Two-sided bounds on the ionization energies of HSOH

HSOH is a chain H–S–O–H′ with dihedral angle τ (0° is cis), with z pointing from S to O and H in the yz plane on the +y side. It has S–H = 1.36 Å, S–O = 1.69 Å, O–H′ = 0.97 Å, ∠HSO = 99°, ∠H′OS = 107° and τ = 92°. Ĥ is the Coulomb Hamiltonian of 8 electrons (18 more are frozen) in 8 orbitals: 10a² 11a² 12a² 13a² of Hartree–Fock (RHF) in cc-pVDZ, and the span of their 4 most occupied MP2 natural virtuals. Its rounded integrals define a finite-basis problem, not the continuum one. Energies are in eV, with totals counted from E(RHF) = −473.520 Eh. The Fock levels are 10a −16.55 (53% on O), 11a −15.10 (72% on O), 12a −12.52 (43% on O), 13a −10.16 (91% on S), 14a 10.51 (62% on S), 15a 12.40, 16a 20.99 and 17a 27.53. Percentages are uncertified weights of orbitals on atoms and, below, of vectors in excitations i → a of the RHF determinant (only the largest are listed).

ψ is the lowest of 1764 ¹A states (in C₁). Bound the vertical ionization energies I₁ ≤ I₂ ≤ …, counted within each symmetry, to ²A states of HSOH⁺ in the same orbitals, with trial spaces of up to n + 1 holes and n particles (1h, 2h1p, …) and sharp floors under higher levels. Bounds are rounded outwards. Widths are taken from the printed bounds; other table entries, intermediate steps and diagnostics use unrounded values.

As exceptions, the intervals for I + ε and comparisons between bounds come from the printed numbers. In the tables, the Ritz value θ₁ is an upper bound, and so is rounded up.

A converged Temple bound fixes ψ's energy at −1.8310. Counted from there, Ritz values θ_j are upper bounds on I_j. Let W be the Gram matrix of their residuals, with W₁₁ = σ₁². Let β_m be level m + 1, rounded down after an untimed diagonalization and proved by a Cholesky factorization, so that I_(m+1) ≥ β_m. If θ_m < β_m, the eigenvalues of the m×m matrix θ_j δ_jk − W_jk/√((β_m − θ_j)(β_m − θ_k)) are lower bounds on I₁ to I_m (Lehmann; Temple for m = 1).

²A has 2352 states, beginning with 95% 13a hole, 86% 12a hole, 87% 11a hole and 87% 10a hole, and β₁ = 11.73, β₂ = 14.25 and β₃ = 15.76. The bare 13a hole has θ = 10.160 + 1.831, and 11% of its variance is from 2h1p terms; its largest part is 7.7% 11a 12a 13a → 14a 17a. At 3h2p, θ₁ = 10.146, θ₂ = 11.842, W₁₁ = 4.213, W₂₂ = 8.059 and |W₁₂| = 0.2550. Temple gives I₁ ≥ 10.146 − 4.213/(11.73 − 10.146) ≈ 7.48. For m = 2 the diagonal is 10.146 − 4.213/4.104 = 9.12 and 11.842 − 8.059/2.408 = 8.50, and the coupling 0.2550/√(4.104×2.408) = 0.0811, so I₁ ≥ 8.48 and I₂ ≥ 9.12.
space | size | ms | θ₁ | σ₁ | I₁ ≥ (m = 1) | I₁ ≥ (m = 2) | I₁ ≥ (m = 3) | I₂ without β₁ | I₃ without β₂
1h | 4 | 15 | 12.00 | 9.25 | – | – | – | ≤ 14.36 | ≤ 16.93
2h1p | 68 | 16 | 11.61 | 8.60 | −565 | −20.81 | −109 | [−6.01, 12.79] | [−3.02, 15.35]
3h2p | 412 | 28 | 10.15 | 2.05 | 7.48 | 8.48 | 8.45 | [9.38, 11.85] | [10.51, 14.35]
4h3p | 1176 | 230 | 10.13 | 1.63 | 8.46 | 9.47 | 9.64 | [11.40, 11.76] | [13.34, 14.27]
5h4p | 1940 | 1000 | 10.0953 | 0.205 | 10.0695 | 10.0851 | 10.0878 | [11.702, 11.737] | [14.171, 14.252]
6h5p | 2284 | 1900 | 10.0951 | 0.140 | 10.0830 | 10.0902 | 10.0915 | [11.7340, 11.7359] | [14.2461, 14.2510]
At 5h4p, m = 3 is 3.4 times as tight as Temple.

The best bounds, including those from β, compare with Koopmans' theorem (ε is the Fock level, as rounded) as follows, for the distinct tabulated levels enclosed to within 2 eV:
state | largest part | I | width/I | Koopmans' −ε | I + ε
1 ²A | 95% 13a hole | [10.0915, 10.0951] | 0.036% | 10.16 | [−0.0685, −0.0649]
2 ²A | 86% 12a hole | [11.7340, 11.7359] | 0.016% | 12.52 | [−0.7860, −0.7841]
3 ²A | 87% 11a hole | [14.25, 14.2510] | 0.0070% | 15.10 | [−0.8500, −0.8490]